Bazley's bounds for two particles on a sphere, with dipolar repulsion

Two spin-½ fermions on the surface of a sphere in ℝ³ have H = −½(∇₁² + ∇₂²) + V, with V = 3/r³ along the chord r, for unit radius. E is the lowest level of symmetry ³Pᵉ, whose states are functions of r times x₁y₂ − x₂y₁.

Bounds are rounded outwards (lower ones down, upper ones up); a tiny safety margin can shift even round values. Gaps come from the printed numbers.

Write the state as f(r) times the free state with orbital momenta 1 and 1. On f, H = 2 + K + V, and means ⟨…⟩ have the weight r³(4 − r²) on [0, 2]. Here Krᵏ = ¼k(k + 6) rᵏ − k(k + 2) rᵏ⁻², so Kr² = −8 + 4r² and Kr⁴ = −24r² + 10r⁴. ⟨Krᵏ⟩ = 0 and ⟨r⟩ = 48/35 give ⟨r⁻³⟩ = 1, ⟨r⁻¹⟩ = 4/5, ⟨r²⟩ = 2, ⟨r³⟩ = 64/21, ⟨r⁴⟩ = 24/5, ⟨r⁵⟩ = 256/33, ⟨r⁶⟩ = 64/5, ⟨r⁷⟩ = 3072/143, ⟨r⁸⟩ = 256/7, ⟨r⁹⟩ = 4096/65 and ⟨r¹¹⟩ = 16384/85.

K has eigenfunctions f₀ = 1, f₁ = 1 − (1/2)r² and f₂ = 1 − (5/4)r² + (5/16)r⁴, at 0, 4 and 10, and ⟨f₁²⟩ = ⟨1 − r² + (1/4)r⁴⟩ = 1 − 2 + 6/5 = 1/5 and ⟨f₂²⟩ = ⟨1 − (5/2)r² + (35/16)r⁴ − (25/32)r⁶ + (25/256)r⁸⟩ = 1 − 5 + 21/2 − 10 + 25/7 = 1/14. If P projects on the first n, Schwarz's inequality gives Bazley's V ≥ P(PV⁻¹P)⁻¹P. K plus this smaller operator is an n × n matrix with all other levels untouched, so its levels are lower bounds. V⁻¹ = r³/3 needs
⟨f₀|r³|f₀⟩ = ⟨r³⟩ = 64/21
⟨f₀|r³|f₁⟩ = ⟨r³ − (1/2)r⁵⟩ = 64/21 − 128/33 = −64/77
⟨f₁|r³|f₁⟩ = ⟨r³ − r⁵ + (1/4)r⁷⟩ = 64/21 − 256/33 + 768/143 = 1984/3003
⟨f₀|r³|f₂⟩ = ⟨r³ − (5/4)r⁵ + (5/16)r⁷⟩ = 64/21 − 320/33 + 960/143 = 64/1001
⟨f₁|r³|f₂⟩ = ⟨r³ − (7/4)r⁵ + (15/16)r⁷ − (5/32)r⁹⟩ = 64/21 − 448/33 + 2880/143 − 128/13 = −64/273
⟨f₂|r³|f₂⟩ = ⟨r³ − (5/2)r⁵ + (35/16)r⁷ − (25/32)r⁹ + (25/256)r¹¹⟩ = 64/21 − 640/33 + 6720/143 − 640/13 + 320/17 = 12224/51051.
Normalized, V⁻¹ ≈ [[1.016, −0.6195, 0.07974], [−0.6195, 1.101, −0.6538], [0.07974, −0.6538, 1.117]], which is inverted before rounding.
n = 1 gives the level 3/(64/21) ≈ 0.984 < 4, so E − 2 ≥ 0.984.
For n = 2, inverting and adding K gives [[1.4985, 0.8431], [0.8431, 5.3825]], with lowest eigenvalue 3.4405 − √(1.942² + 0.8431²) ≈ 1.323 < 10, so E − 2 ≥ 1.323.
For n = 3, inverting and adding K gives [[1.8067, 1.4403, 0.7138], [1.4403, 6.5399, 1.3833], [0.7138, 1.3833, 11.6533]], with lowest eigenvalue 1.393 < 18, so E − 2 ≥ 1.392.

From above, ⟨1/r³ − (1/2)/r⟩ = 1 − 2/5 = 3/5 and ⟨1/r³ − 1/r + (1/4)r⟩ = 1 − 4/5 + 12/35 = 19/35 give the Ritz matrix [[3.000, 4.025], [4.025, 12.143]], with lowest eigenvalue 7.5715 − √(4.5715² + 4.025²) ≈ 1.481. Here are the bounds on E − 2, with gaps relative to V's shift of this level, about 1.42.
n | lower | upper | gap
1 | 0.984 | 3.001 | 142%
2 | 1.323 | 1.481 | 11%
4 | 1.4091 | 1.4174 | 0.58%
8 | 1.41525 | 1.41537 | 0.0085%
16 | 1.415291 | 1.415308 | 0.0012%
32 | 1.415298389 | 1.415298478 | 6.3×10⁻⁶%
Inner projections and Rayleigh–Ritz on 16 powers of r, odd ones included (0.11 s), give 1.415298459 ≤ E − 2 ≤ 1.415298470. Altogether 3.415298459 ≤ E ≤ 3.415298470.